Two-electron density-matrix bounds for doublet VC, (9e, 10o)

The bond length is set to 1.58 Å. H is the Coulomb Hamiltonian of 9 electrons in the 10 natural orbitals of a ²A₂ CASSCF/cc-pVTZ solution, with 10 inner orbitals (6 a₁, 2 b₁, 2 b₂) kept full. This finite model is defined by its integrals in double precision, and its lower bounds say nothing about the continuum.

Orbitals (C2v labels; main atomic weights; outer means beyond the valence shells):
1 (a₁): σ; C 2s 80%, V 3d 13%
2 (b₁), 3 (b₂): π; C 2p 51%, V 3d 47%
4 (a₁): σ; V 3d 51%, C 2p 35%
5 (a₂): V 3dδ
6 (a₁): σ*; C 2p 63%, V 3d 32%
7 (b₁), 8 (b₂): π*; V 3d 50%, C 2p 48%
9 (a₁): partly outer σ
10 (a₁): outer C dδ

The determinant Φ with occupations |2222100000⟩ and unpaired spins up lies at −980.4663 hartree. E is H's lowest doublet eigenvalue, in millihartree (mEh) from there, and −E will be called the correlation energy. How closely does each positivity condition bound E, and what does it forbid?

Energy bounds are rounded outwards (lower ones down, upper ones up). The gaps and percentages that follow come from the printed numbers, and are rounded down where marked ≥.

⟨H⟩ is linear in the one- and two-electron density matrices (the moments), so its minimum under conditions that every state obeys is a lower bound, here certified in interval arithmetic. The minimizing moments are called the optimum. With annihilators a, occupations n = a†a and their total N, ⟨B†B⟩ ≥ 0 for any linear combination B of monomials aa (D), a†a† (Q) or a†a (G). For aaa (T1) or a†aa (T2), the three-electron terms cancel in ⟨B†B + BB†⟩ ≥ 0. T2′ is ⟨B†B + CC†⟩ ≥ 0, where C is of type a†aa and B adds single annihilators to it. The moments are averaged over the doublet (Ψ's below, too), and obey the sum rules ⟨S²⟩ = 3/4 and ⟨X(N − 9)⟩ = 0 for X = 1 or a†a. So the 9 electrons form 12 singlet and 24 triplet pairs, and the 11 holes 35/2 and 75/2. The 755 distinct moments fill blocks of these sizes.
operators | A₁ | A₂ | B₁ | B₂
D, Q, spin 0 | 22 | 9 | 12 | 12
D, Q, spin 1 | 12 | 9 | 12 | 12
G, spin 0 | 34 | 18 | 24 | 24
G, spin 1 | 34 | 18 | 24 | 24
T1, spin 1/2 | 93 | 73 | 82 | 82
T1, spin 3/2 | 24 | 32 | 32 | 32
T2, spin 1/2 | 284 | 220 | 248 | 248
T2, spin 3/2 | 117 | 105 | 114 | 114

H couples Φ by V = 261 mEh to a function with occupations |2112101100⟩ that lies Δ = 923 above it, so those two alone reach about Δ/2 − √(V² + Δ²/4) = −69. Full CI (6,884 ²A₂ functions) gives a state Ψ with the leading weights |2222100000⟩ 0.827, |2112101100⟩ 0.018, |2121111000⟩ 0.018, |2211110100⟩ 0.018, |2022102000⟩ 0.017, |2202100200⟩ 0.017 and occupations 1.971, 1.890, 1.890, 1.888, 1.001, 0.112, 0.110, 0.110, 0.022, 0.007. Ψ proves E ≤ −236.01 and is numerically exact, so a lower bound's gap to that is its own slack. Among cheaper upper bounds, CISD (181 functions) gives −198, CISDT (989 functions) gives −204 and CISDTQ (2,935 functions) gives −232.3, with excitations counted by orbital occupations.

In the ladder, Pauli caps each spin orbital at one electron. An eigenvalue is the least value of a condition's mean square over B with coefficients of norm 1, and the last column has those below −10⁻⁵ of the next two conditions, at each optimum.
conditions | E ≥ | gap | gap over −E | seconds | eigenvalues
D | −5688 | 5451.99 | 2310% | 0.2 | Q −3.5, G −16
D+Pauli | −4436 | 4199.99 | 1780% | 0.2 | Q −1.0, G −6.4
DQ | −2930 | 2693.99 | 1141% | 0.3 | G −3.3, T1 −0.50
DG | −293.0 | 56.99 | 24% | 0.4 | Q −0.13, T1 −0.13
DQG | −280.9 | 44.89 | 19% | 0.4 | T1 −0.026, T2 −0.036
DQG+T1 | −262.7 | 26.69 | 11% | 1.3 | T2 −0.011, T2′ −0.020
DQG+T2 | −248.41 | 12.40 | 5.3% | 9.5 | T1 −0.0013, T2′ −0.0066
DQG+T1+T2 | −248.25 | 12.24 | 5.2% | 9.5 | T2′ −0.0064
DQG+T1+T2′ | −240.23 | 4.22 | 1.8% | 10 | –

D alone lets orbital 4 [σ] hold 3.54 electrons, and Pauli closes 23% of the D gap.

The D+Pauli optimum violates Q, for example on orbital 4 [σ]. For B = a†₄↑a†₄↓, B†B = (1−n₄↑)(1−n₄↓) = 1 − n₄↑ − n₄↓ + n₄↑n₄↓ has the mean 0.026 in Ψ, but −0.581 in that optimum. In all, Q closes 36% of the D+Pauli gap. Imposing this inequality alone gains next to nothing.

The DQ optimum violates G, for example on orbitals 2, 3 [π] and 7, 8 [π*]. Take B₁ = a†₂↑a₇↑ and B₂ = a†₃↓a₈↓.
rounded mean of | Ψ | DQ
B₁†B₁ = (1−n₂↑)n₇↑ = n₇↑ − n₂↑n₇↑ | 0.047 | −0.309
B₂†B₂ = (1−n₃↓)n₈↓ = n₈↓ − n₃↓n₈↓ | 0.047 | −0.309
B₁†B₂ = a†₇↑a₂↑a†₃↓a₈↓ = −a†₃↓a†₇↑a₈↓a₂↑ | 0.023 | −1.306
The last column's −0.309 for B₁ is already impossible, and the cross term makes it worse. For B = B₁ + B₂, ⟨B†B⟩ = −0.309 − 0.309 − 2×1.306 = −3.230, against 0.140 in Ψ. In all, G closes 98% of the DQ gap. Imposing this 2×2 block alone gives E ≥ −2899, or 1.2% of the gain from G. All of G on these 4 orbitals gives E ≥ −2835, or 3.6% of that gain.

The DG optimum violates Q, for example on orbital 5 [V 3dδ]. For B = a†₅↑a†₅↓, B†B = (1−n₅↑)(1−n₅↓) = 1 − n₅↑ − n₅↓ + n₅↑n₅↓ has the rounded mean 0.000 in Ψ, but −0.019 in that optimum. In all, Q closes 21% of the DG gap. Imposing this inequality alone gives E ≥ −292.6, or 3.3% of the gain from Q.

The DQG optimum violates T1, for example on orbitals 5 [V 3dδ] and 7 [π*]. For B = a₇↑a₅↓a₅↑ (braces are anticommutators), {B†, B} = n₅↑n₅↓n₇↑ + (1−n₅↑)(1−n₅↓)(1−n₇↑) = 1 − n₅↑ − n₅↓ − n₇↑ + n₅↑n₅↓ + n₅↑n₇↑ + n₅↓n₇↑ has the rounded mean 0.000 in Ψ, but −0.008 in that optimum. In all, T1 closes 41% of the DQG gap. Imposing this inequality alone gains next to nothing. All of T1 on these 2 orbitals gains next to nothing.

The DQG optimum violates T2, for example on orbitals 1 [σ] and 5 [V 3dδ]. For B = a†₁↓a₅↓a₅↑, {B†, B} = (1−n₁↓)n₅↑n₅↓ + n₁↓(1−n₅↑)(1−n₅↓) = n₁↓ − n₁↓n₅↑ − n₁↓n₅↓ + n₅↑n₅↓ has the rounded mean 0.000 in Ψ, but −0.008 in that optimum. In all, T2 closes 72% of the DQG gap. Imposing this inequality alone gains next to nothing. All of T2 on these 2 orbitals gains next to nothing.

The DQG+T1 optimum violates T2, for example on orbitals 2 [π] and 10 [outer C dδ]. For B = a†₁₀↓a₁₀↑a₂↑, {B†, B} = n₂↑n₁₀↑(1−n₁₀↓) + (1−n₂↑)(1−n₁₀↑)n₁₀↓ = n₁₀↓ + n₂↑n₁₀↑ − n₂↑n₁₀↓ − n₁₀↑n₁₀↓ has the mean 0.0015 in Ψ, but −0.0010 in that optimum. In all, T2 closes 54% of the DQG+T1 gap. Imposing this inequality alone gains next to nothing. All of T2 on these 2 orbitals gains next to nothing.

T2′ closes 66% of the DQG+T1+T2 gap. Its eigenvalue −0.0064 at that optimum belongs to B = 0.65 a₆↑ − 0.34 a₉↑ − 0.28 a₄↑ − 0.24 a₁↑ − 0.10 a†₂↓a₇↑a₄↓ + …

The optima's moments, here and above, are uncertified. In this selection, n with no arrow counts both spins, and S is an orbital's spin.
rounded mean of | Ψ | DQG+T1+T2′ | DQG+T1 | DQG | DQ
n₁ | 1.971 | 1.969 | 1.963 | 1.957 | 0.999
n₂, n₃ | 1.890 | 1.882 | 1.864 | 1.855 | 1.004
n₄ | 1.888 | 1.880 | 1.860 | 1.852 | 1.003
n₅ | 1.001 | 1.002 | 1.008 | 1.010 | 1.000
n₆ | 0.112 | 0.120 | 0.136 | 0.141 | 0.993
n₇, n₈ | 0.110 | 0.117 | 0.132 | 0.136 | 0.996
n₉ | 0.022 | 0.024 | 0.030 | 0.040 | 0.922
n₁₀ | 0.007 | 0.007 | 0.011 | 0.017 | 0.082
a†₇↑a†₇↓a₂↓a₂↑ | −0.143 | −0.146 | −0.154 | −0.159 | −0.435
a†₆↑a†₆↓a₄↓a₄↑ | −0.143 | −0.146 | −0.152 | −0.155 | −0.089
a†₆↑a†₆↓a₁↓a₁↑ | −0.035 | −0.036 | −0.051 | −0.075 | 0.239
S₂·S₇ | −0.026 | −0.025 | −0.026 | −0.026 | 0.598
S₄·S₆ | −0.026 | −0.025 | −0.025 | −0.026 | 1.095

So −240.23 ≤ E ≤ −236.01. CISD provably holds at least 198/280.9 ≥ 70.4% of the correlation energy by DQG, and 198/240.23 ≥ 82.4% by DQG+T1+T2′.